Lowest level of a quantum-well structure with 350 meV barriers

In this cross-section the outer rectangles reach to infinity. The inner columns are 3, 3 and 3 nm wide, and the inner rows, from the top, 4 and 5 nm high.

  1    2    3    4    5
  6    7    8   [9]  10
[11] [12] [13] [14]  15
 16  [17]  18   19   20

Brackets mark the well material, with V = 0 and effective mass m = 0.067. Elsewhere V = 350 meV and m = 0.1. Bound the lowest level E of −∇·c∇ + V in the plane, where c = (38.1/m) meV·nm², and its binding energy below the continuum of the quantum wells. Then bound the probabilities of some well-occupied rectangles.

Bounds, including those on the binding energy and probabilities, are rounded outwards (lower ones down, upper ones up). Gaps, binding energies and the probabilities' ranges come from the printed bounds.

In meV and nm, c = 568.7 in the well and 381.0 outside. Motion along any one column or row costs at least that line's one-dimensional lowest level ε.

line | well widths | ε ≥
column 1, 6, 11, 16 | 5 nm | 84.8
column 2, 7, 12, 17 | unbounded | 0
column 3, 8, 13, 18 | 5 nm | 84.8
column 4, 9, 14, 19 | 9 nm | 38.2
column 5, 10, 15, 20 | no well | 350
row 1, 2, 3, 4, 5 | no well | 350
row 6, 7, 8, 9, 10 | 3 nm | 147.6
row 11, 12, 13, 14, 15 | unbounded | 0
row 16, 17, 18, 19, 20 | 3 nm | 147.6

The outermost lines put the continuum's edge between 84.8896 and 84.8897. With ε as the potential along the other axis, and the smaller c throughout, the adiabatic bound is E ≥ 57.4 by columns and 52.8 by rows. Hard walls around a 5 nm strip give E ≤ 568.7×π²/25 ≤ 224.6, too high to show binding.

Hersch's method gives each shared border its own number p, and adds p∫ψ² over that border to the energy on one side and −p∫ψ² on the other, which changes nothing in total. Each rectangle then separates into intervals with these Robin coefficients at their ends (c∂ψ/∂n + pψ = 0), and E is at least the lowest rectangle's level. The table gives each interval's two coefficients and its ground state, with rounded constants and coordinates measured within the rectangle, and adds up the exact levels, each rounded down.

rectangle | x ends: ground state | y ends: ground state | level ≥
1 | (open, −10): exp(0.0262x) | (−320, open): exp(−0.840y) | 350 − 0.3 − 268.8 = 80.9
2 | (10, −20): cosh(0.102x + 0.26) | (−315, open): exp(−0.827y) | 350 − 4.0 − 260.5 = 85.5
3 | (20, −230): cosh(0.628x + 0.084) | (−210, open): exp(−0.551y) | 350 − 150.2 − 115.8 = 84.0
4 | (230, 205): cos(0.541x − 0.84) | (−380, open): exp(−0.997y) | 350 + 111.4 − 379.1 = 82.3
5 | (−205, open): exp(−0.538x) | (−245, open): exp(−0.643y) | 350 − 110.4 − 157.6 = 82.0
6 | (open, −10): exp(0.0262x) | (−320, 320): exp(−0.840y) | 350 − 0.3 − 268.8 = 80.9
7 | (10, 30): cos(0.183x − 0.14) | (−325, 315): cosh(0.853(4−y) + 2.1) | 350 + 12.7 − 277.3 = 85.4
8 | (−30, −100): cosh(0.369x − 0.22) | (−285, 210): cosh(0.749(4−y) + 0.94) | 350 − 51.9 − 213.6 = 84.5
9 | (100, 320): cos(0.433x − 0.39) | (−145, 380): sinh(0.210(4−y) + 0.32) | 106.7 − 25.0 = 81.7
10 | (−320, open): exp(−0.840x) | (−55, 245): sin(0.138(4−y) + 0.21) | 350 − 268.8 + 7.2 = 88.4
11 | (open, −30): exp(0.0528x) | (290, 320): cos(0.381y − 0.93) | −1.6 + 82.5 = 80.9
12 | (30, 40): cos(0.199x − 0.26) | (110, 325): sin(0.321(5−y) + 0.51) | 22.5 + 58.4 = 80.9
13 | (−40, 95): cos(0.137x + 0.48) | (210, 285): cos(0.353y − 0.81) | 10.6 + 70.8 = 81.4
14 | (−95, 340): sin(0.174(3−x) + 0.28) | (330, 145): sin(0.338y + 0.53) | 17.2 + 64.9 = 82.1
15 | (−340, open): exp(−0.892x) | (210, 55): sin(0.303y + 0.50) | 350 − 303.5 + 34.9 = 81.4
16 | (open, −135): exp(0.354x) | (open, −290): exp(0.761y) | 350 − 47.9 − 220.8 = 81.3
17 | (135, 235): cos(0.426x − 0.51) | (open, −110): exp(0.193y) | 103.2 − 21.3 = 81.9
18 | (−235, 55): cosh(0.634(3−x) + 0.23) | (open, −210): exp(0.551y) | 350 − 153.3 − 115.8 = 80.9
19 | (−55, 240): sin(0.217(3−x) + 0.33) | (open, −330): exp(0.866y) | 350 + 18.0 − 285.9 = 82.1
20 | (−240, open): exp(−0.630x) | (open, −210): exp(0.551y) | 350 − 151.2 − 115.8 = 83.0

Hence E ≥ 80.9, set by rectangles 1, 6, 11, 12 and 18. Subdividing tightens this. Each row below uses the optimal p on its grid for the lower bound, and Rayleigh–Ritz with piecewise biquadratic functions for the upper one. Those end in exponential tails.

parts per inner side | per open side | numbers p | lower | upper | gap/binding | time
1 | 1 | 31 | 81.23 | 91.12 | 927% | 6 ms
2 | 2 | 142 | 83.43 | 84.31 | 82% | 30 ms
4 | 4 | 604 | 83.70 | 83.86 | 15% | 90 ms
8 | 8 | 2488 | 83.790 | 83.826 | 3.4% | 0.5 s
16 | 17 | 10676 | 83.8138 | 83.8225 | 0.82% | 1.9 s

It binds by 1.0671 to 1.0759 meV (the table divides by the first), where the adiabatic bound allows 27.5 and the certificate 4.0.

Add a potential ±v where the ground state has probability P. As a trial state it gives E(±v) ≤ E ± vP, so with E ≤ 83.8225, Hersch's lower bounds on E(+v) and E(−v) confine P.

place | v | E(+v) ≥ | E(−v) ≥ | proved range of P | best trial state
11 | 1 | 84.3625 | 83.1825 | 54.0% to 64.0% | 59.3%
12 | 2 | 84.0716 | 83.4800 | 12.4% to 17.2% | 14.7%
13 | 2 | 83.9684 | 83.5957 | 7.2% to 11.4% | 9.2%
17 | 5 | 83.9691 | 83.5907 | 2.9% to 4.7% | 3.7%
the barrier | 5 | 84.2474 | 83.3263 | 8.4% to 10.0% | 9.2%